Sums of squares for the gap of a 4-state chain with a matrix-product ground state

On an infinite chain with the states |0⟩, |1⟩, |2⟩, |3⟩, Ω has amplitudes ⋯A(s₁)A(s₂)⋯, where
A(0) = [[1,0], [1,1]]
A(1) = [[2,−1], [−1,1]]
A(2) = [[2,0], [−1,2]]
A(3) = [[1,0], [1,2]]
In H = Σhᵢ, each h projects 2 adjacent sites on the kernel of their density matrix in Ω. Bound the bulk gap Δ.

All bounds are rounded outwards (lower ones down, upper ones up). The factor after “at least” comes from the printed bounds, and is rounded down.

The entries of A(s₁)A(s₂) give the 2-site states that occur in Ω:
(1,1): |00⟩ + 2|01⟩ + 2|02⟩ + |03⟩ + |10⟩ + 5|11⟩ + 5|12⟩ + |13⟩ + 2|20⟩ + 4|21⟩ + 4|22⟩ + 2|23⟩ + |30⟩ + 2|31⟩ + 2|32⟩ + |33⟩
(1,2): −|01⟩ − |10⟩ − 3|11⟩ − 2|12⟩ − 2|13⟩ − 2|21⟩ − |31⟩
(2,1): 2|00⟩ + |01⟩ + |02⟩ + 2|03⟩ − 3|11⟩ − 3|12⟩ + |20⟩ − 4|21⟩ − 4|22⟩ + |23⟩ + 3|30⟩ + 3|33⟩
(2,2): |00⟩ + 2|02⟩ + 2|03⟩ + |10⟩ + 2|11⟩ + 2|12⟩ + 2|13⟩ + 2|20⟩ + 3|21⟩ + 4|22⟩ + 4|23⟩ + 2|30⟩ + |31⟩ + 4|32⟩ + 4|33⟩
They span 4 of 16 dimensions. Products of length 1 span all 2×2 matrices and 2 sites have exactly 4 zero-energy states. So on any longer stretch those differ only by their end indices, and Ω is the infinite chain's only one. The range of h is the orthogonal complement, spanned by these vectors:
|02⟩ − |20⟩
|01⟩ − |10⟩ − |12⟩ + |21⟩
|03⟩ + |23⟩ − |30⟩ − |32⟩
|20⟩ − |23⟩ − |30⟩ + |33⟩
|00⟩ − |01⟩ + |03⟩ + |10⟩ − |33⟩
|01⟩ − |11⟩ + |13⟩ + |22⟩ − |32⟩
|02⟩ + |10⟩ − |11⟩ + |21⟩ − |32⟩
|03⟩ − |11⟩ + |21⟩ − |23⟩ + |31⟩
|01⟩ − |02⟩ − |11⟩ + |12⟩ − |30⟩ + |33⟩
|03⟩ − |10⟩ + |13⟩ + |20⟩ − |31⟩ − |33⟩
|01⟩ − |11⟩ + |13⟩ + |20⟩ + |23⟩ − |30⟩ − |33⟩
|00⟩ − |01⟩ + |02⟩ − |10⟩ + |13⟩ + |23⟩ − |32⟩ − |33⟩

The transfer map E(X) = ΣA(s)XA(s)ᵀ is [[10,−2,−2,1], [−2,9,1,−1], [−2,1,9,−1], [4,0,0,10]] on X₁₁,X₁₂,X₂₁,X₂₂. From (x − 8)³(x − 14) = 0 its top eigenvalue is λ = 14, with left eigenvector L = [[2,−1], [−1,1]] and right R = [[4,−3], [−3,4]]. The next in modulus is 8, so the correlation length is 1.79.

One site has density matrix [[8,28,25,12], [28,120,110,45], [25,110,104,42], [12,45,42,20]]/252. A single mode Σₓe^(ikx)(Oₓ − ⟨O⟩)Ω is orthogonal to Ω, so Δ is at most its energy f/S, where f and S are the Fourier sums over all x of ⟨O₀†HOₓ⟩ and of the connected Cₓ = ⟨O₀†Oₓ⟩. Cₓ and S come from unrounded values. The 9 best distinct bounds from the |s⟩⟨t|, with k the best multiple of π/2 or π/3 for each O:
O | ⟨O⟩ | C₀, C₁, C₂ | f | k | S | Δ ≤
|1⟩⟨0| | 1/9 | 11/567, −1/2268, −0.000117 | 0.02465 − 0.01157 cos k | 0 | 32/1701 | 0.696
|1⟩⟨1| | 10/21 | 110/441, 11/1764, 13/3528 | 0.3150 − 0.1548 cos k | 0 | 0.2799 | 0.573
|1⟩⟨2| | 55/126 | 0.222, 67/7938, 0.00567 | 0.2750 − 0.1409 cos k | 0 | 0.2707 | 0.496
|2⟩⟨0| | 25/252 | 0.0219, 0.00376, 0.00216 | 0.02395 − 0.007620 cos k | 0 | 0.03961 | 0.413
|2⟩⟨1| | 55/126 | 0.286, 67/7938, 0.00567 | 0.32278 − 0.16535 cos k | 0 | 0.33423 | 0.472
|2⟩⟨2| | 26/63 | 962/3969, −4/567, −97/27783 | 0.28333 − 0.16385 cos k | 0 | 0.21534 | 0.555
|2⟩⟨3| | 1/6 | 13/252, 13/1764, 13/3087 | 0.05545 − 0.02226 cos k | 0 | 65/756 | 0.387
|3⟩⟨2| | 1/6 | 97/252, 13/1764, 13/3087 | 0.4651 − 0.1844 cos k | 0 | 317/756 | 0.670
|3⟩⟨3| | 5/63 | 290/3969, 31/7938, 0.00261 | 0.0877 − 0.0331 cos k | 0 | 0.0954 | 0.573
Optimizing a plane wave of one tensor B that replaces the A's on 1, 2, 3, 4 sites (12, 48, 192, 768 parameters, 5 s) gives Δ ≤ 0.0500, 0.0491, 0.0484, 0.0479 at k = 0.

Lower bounds. Let εₘ be the least nonzero level of m consecutive terms with open ends. Terms more than 1 apart commute, so their products are ≥ 0, and ‖h‖ ≤ 1. Squaring the block and adding its translates, as Knabe did, then gives Δ ≥ (mεₘ − 1)/(m − 1), which no length below makes positive. More flexibly, a semidefinite program makes Σᵢⱼhᵢhⱼ/(m − |i − j|) − γΣhᵢ/m + Y⊗1 − 1⊗Y ≥ 0 on the block, where Y acts on the excited states of m − 1 terms, within each class of strings that they connect. Over all translates Y cancels and only distant products are missing, so H² ≥ γH and Δ ≥ γ.
m | largest matrix | εₘ ≥ | unknowns in Y | γ | seconds
2 | 64 | 0.3364 | 78 | fails (≈ −0.084) | 0.08
3 | 256 | 0.1559 | 1830 | fails (≈ −0.027) | 5

So Δ ≤ 0.0479, and none of these lower bounds is positive. The level ε₃ exceeds Δ by a factor of at least 3.2. A ring of 7 sites has gap 0.0137 (uncertified).